An exotic atom with one τ⁻, three K⁻ and one μ⁻ around a charge 5

One τ⁻, three K⁻ and one μ⁻, with masses rounded to 17, 14/3 and 1, move in the continuum around a fixed point charge, with Coulomb forces alone: H = Σ (pᵢ²/(2mᵢ) − 5/rᵢ) + Σ 1/rᵢⱼ. The K⁻ are bosons. Bound the lowest energy E.

Final and intermediate bounds are rounded outwards (lower ones down, upper ones up). Gaps come from the printed bounds.

1. No repulsion. The 1s orbitals have exponents 85, 70/3 and 5 and energies −425/2, −175/3 and −25/2, so E ≥ −425/2 − 3·(175/3) − 25/2 = −400.

2. Pair projections. By Cauchy–Schwarz, 1/rᵢⱼ is at least 1/⟨rᵢⱼ⟩ times the projector on both being in 1s. For 1s exponents a and b, ⟨r⟩ = 3/(2a) + 3/(2b) − (3a² + 7ab + 3b²)/(2(a + b)³). With lengths in units of 1/5:
τ⁻K⁻: ⟨r⟩ = 3/34 + 3/(28/3) − (3·17² + 7·17·(14/3) + 3·(14/3)²)/(2·(65/3)³) ≤ 0.3366, and 5/0.3366 ≥ 14.85
τ⁻μ⁻: ⟨r⟩ = 3/34 + 3/2 − (3·17² + 7·17 + 3·1²)/(2·18³) ≤ 1.504, and 5/1.504 ≥ 3.32
K⁻K⁻: ⟨r⟩ = 35/(16·(14/3)) ≤ 0.4688, and 5/0.4688 ≥ 10.66
K⁻μ⁻: ⟨r⟩ = 3/(28/3) + 3/2 − (3·(14/3)² + 7·(14/3) + 3·1²)/(2·(17/3)³) ≤ 1.544, and 5/1.544 ≥ 3.23
Leaving 1s costs at least 159.3 for τ⁻, 43.7 for K⁻ and 9.3 for μ⁻. The projectors commute, so it's enough to list the extra energy by how many of each species stay in 1s:
(1, 3, 1): 3·14.85 + 3.32 + 3·10.66 + 3·3.23 = 89.54
(1, 3, 0): 9.3 + 3·14.85 + 3·10.66 = 85.83
(1, 2, 1): 43.7 + 2·14.85 + 3.32 + 10.66 + 2·3.23 = 93.84
(1, 2, 0): 43.7 + 9.3 + 2·14.85 + 10.66 = 93.36
(1, 1, 1): 2·43.7 + 14.85 + 3.32 + 3.23 = 108.8
(0, 3, 1): 159.3 + 3·10.66 + 3·3.23 = 200.97
In all other cases the excitations alone cost more than the first row. The least is at (1, 3, 0), so E ≥ −400 + 85.83 ≥ −314.2.

3. A trial state. The orbital e^(−ar) has ⟨p²⟩ = a² and ⟨1/r⟩ = a, and repels e^(−br) by ab(a² + 3ab + b²)/(a + b)³. Use e^(−84r) for τ⁻, e^(−16r) for K⁻ and e^(−r) for μ⁻.
τ⁻: 84²/34 − 5·84 ≤ −212.4
K⁻: 16²/(28/3) − 5·16 ≤ −52.5
μ⁻: 1²/2 − 5 = −4.5
τ⁻K⁻: ⟨1/r⟩ = 84·16·(84² + 3·84·16 + 16²)/100³ ≤ 15.25
τ⁻μ⁻: ⟨1/r⟩ = 84·(84² + 3·84 + 1²)/85³ ≤ 1.00
K⁻K⁻: ⟨1/r⟩ = 5·16/8 = 10
K⁻μ⁻: ⟨1/r⟩ = 16·(16² + 3·16 + 1²)/17³ ≤ 1.00
E ≤ −212.4 − 3·52.5 − 4.5 + 3·15.25 + 1.00 + 3·10 + 3 ≤ −294.6.

Result: −314.2 ≤ E ≤ −294.6. The gap is 18.6% of the trial energy's rise above step 1, 105.4. The trial orbitals correspond to charges of about 4.94 for τ⁻, 3.43 for K⁻ and 1.00 for μ⁻. Step 2 is limited by the escape of one μ⁻ from 1s, which saves 3.71 against (1, 3, 1).

Second case. One τ⁻, three K⁻ and one μ⁻, with masses rounded to 17, 14/3 and 1, move in the continuum around a fixed point charge, with Coulomb forces alone: H = Σ (pᵢ²/(2mᵢ) − 6/rᵢ) + Σ 1/rᵢⱼ.

1. No repulsion. The 1s orbitals have exponents 102, 28 and 6 and energies −306, −84 and −18, so E ≥ −306 − 3·84 − 18 = −576.

2. Pair projections. With lengths in units of 1/6:
τ⁻K⁻: ⟨r⟩ = 3/34 + 3/(28/3) − (3·17² + 7·17·(14/3) + 3·(14/3)²)/(2·(65/3)³) ≤ 0.3366, and 6/0.3366 ≥ 17.82
τ⁻μ⁻: ⟨r⟩ = 3/34 + 3/2 − (3·17² + 7·17 + 3·1²)/(2·18³) ≤ 1.504, and 6/1.504 ≥ 3.98
K⁻K⁻: ⟨r⟩ = 35/(16·(14/3)) ≤ 0.4688, and 6/0.4688 ≥ 12.79
K⁻μ⁻: ⟨r⟩ = 3/(28/3) + 3/2 − (3·(14/3)² + 7·(14/3) + 3·1²)/(2·(17/3)³) ≤ 1.544, and 6/1.544 ≥ 3.88
Leaving 1s costs at least 229.5 for τ⁻, 63 for K⁻ and 13.5 for μ⁻.
(1, 3, 1): 3·17.82 + 3.98 + 3·12.79 + 3·3.88 = 107.45
(1, 3, 0): 13.5 + 3·17.82 + 3·12.79 = 105.33
(1, 2, 1): 63 + 2·17.82 + 3.98 + 12.79 + 2·3.88 = 123.17
(1, 2, 0): 63 + 13.5 + 2·17.82 + 12.79 = 124.93
(0, 3, 1): 229.5 + 3·12.79 + 3·3.88 = 279.51
In all other cases the excitations alone cost more than the first row. The least is at (1, 3, 0), so E ≥ −576 + 105.33 ≥ −470.7.

3. A trial state. Use e^(−100r) for τ⁻, e^(−21r) for K⁻ and e^(−2r) for μ⁻.
τ⁻: 100²/34 − 6·100 ≤ −305.8
K⁻: 21²/(28/3) − 6·21 ≤ −78.7
μ⁻: 2²/2 − 6·2 = −10
τ⁻K⁻: ⟨1/r⟩ = 100·21·(100² + 3·100·21 + 21²)/121³ ≤ 19.85
τ⁻μ⁻: ⟨1/r⟩ = 100·2·(100² + 3·100·2 + 2²)/102³ ≤ 2.00
K⁻K⁻: ⟨1/r⟩ = 5·21/8 ≤ 13.13
K⁻μ⁻: ⟨1/r⟩ = 21·2·(21² + 3·21·2 + 2²)/23³ ≤ 1.98
E ≤ −305.8 − 3·78.7 − 10 + 3·19.85 + 2.00 + 3·13.13 + 3·1.98 ≤ −445.0.

Result: −470.7 ≤ E ≤ −445.0. The gap is 19.6% of the trial energy's rise above step 1, 131. The trial orbitals correspond to charges of about 5.88 for τ⁻, 4.50 for K⁻ and 2.00 for μ⁻. Step 2 is limited by the escape of one μ⁻ from 1s, which saves 2.12 against (1, 3, 1).

Third case. One τ⁻, three K⁻ and one μ⁻, with masses rounded to 17, 14/3 and 1, move in the continuum around a fixed point charge, with Coulomb forces alone: H = Σ (pᵢ²/(2mᵢ) − 12/rᵢ) + Σ 1/rᵢⱼ.

1. No repulsion. The 1s orbitals have exponents 204, 56 and 12 and energies −1224, −336 and −72, so E ≥ −1224 − 3·336 − 72 = −2304.

2. Pair projections. With lengths in units of 1/12:
τ⁻K⁻: ⟨r⟩ = 3/34 + 3/(28/3) − (3·17² + 7·17·(14/3) + 3·(14/3)²)/(2·(65/3)³) ≤ 0.3366, and 12/0.3366 ≥ 35.65
τ⁻μ⁻: ⟨r⟩ = 3/34 + 3/2 − (3·17² + 7·17 + 3·1²)/(2·18³) ≤ 1.504, and 12/1.504 ≥ 7.97
K⁻K⁻: ⟨r⟩ = 35/(16·(14/3)) ≤ 0.4688, and 12/0.4688 ≥ 25.59
K⁻μ⁻: ⟨r⟩ = 3/(28/3) + 3/2 − (3·(14/3)² + 7·(14/3) + 3·1²)/(2·(17/3)³) ≤ 1.544, and 12/1.544 ≥ 7.77
Leaving 1s costs at least 918 for τ⁻, 252 for K⁻ and 54 for μ⁻.
(1, 3, 1): 3·35.65 + 7.97 + 3·25.59 + 3·7.77 = 215
(1, 3, 0): 54 + 3·35.65 + 3·25.59 = 237.72
(1, 2, 1): 252 + 2·35.65 + 7.97 + 25.59 + 2·7.77 = 372.4
(0, 3, 1): 918 + 3·25.59 + 3·7.77 = 1018.08
In all other cases the excitations alone cost more than the first row. The least is at (1, 3, 1), so E ≥ −2304 + 215 = −2089.

3. A trial state. Use e^(−200r) for τ⁻, e^(−50r) for K⁻ and e^(−8r) for μ⁻.
τ⁻: 200²/34 − 12·200 ≤ −1223.5
K⁻: 50²/(28/3) − 12·50 ≤ −332.1
μ⁻: 8²/2 − 12·8 = −64
τ⁻K⁻: ⟨1/r⟩ = 200·50·(200² + 3·200·50 + 50²)/250³ = 46.4
τ⁻μ⁻: ⟨1/r⟩ = 200·8·(200² + 3·200·8 + 8²)/208³ ≤ 7.98
K⁻K⁻: ⟨1/r⟩ = 5·50/8 = 31.25
K⁻μ⁻: ⟨1/r⟩ = 50·8·(50² + 3·50·8 + 8²)/58³ ≤ 7.72
E ≤ −1223.5 − 3·332.1 − 64 + 3·46.4 + 7.98 + 3·31.25 + 3·7.72 ≤ −2019.7.

Result: −2089 ≤ E ≤ −2019.7. The gap is 24.4% of the trial energy's rise above step 1, 284.3. The trial orbitals correspond to charges of about 11.8 for τ⁻, 10.7 for K⁻ and 8.00 for μ⁻.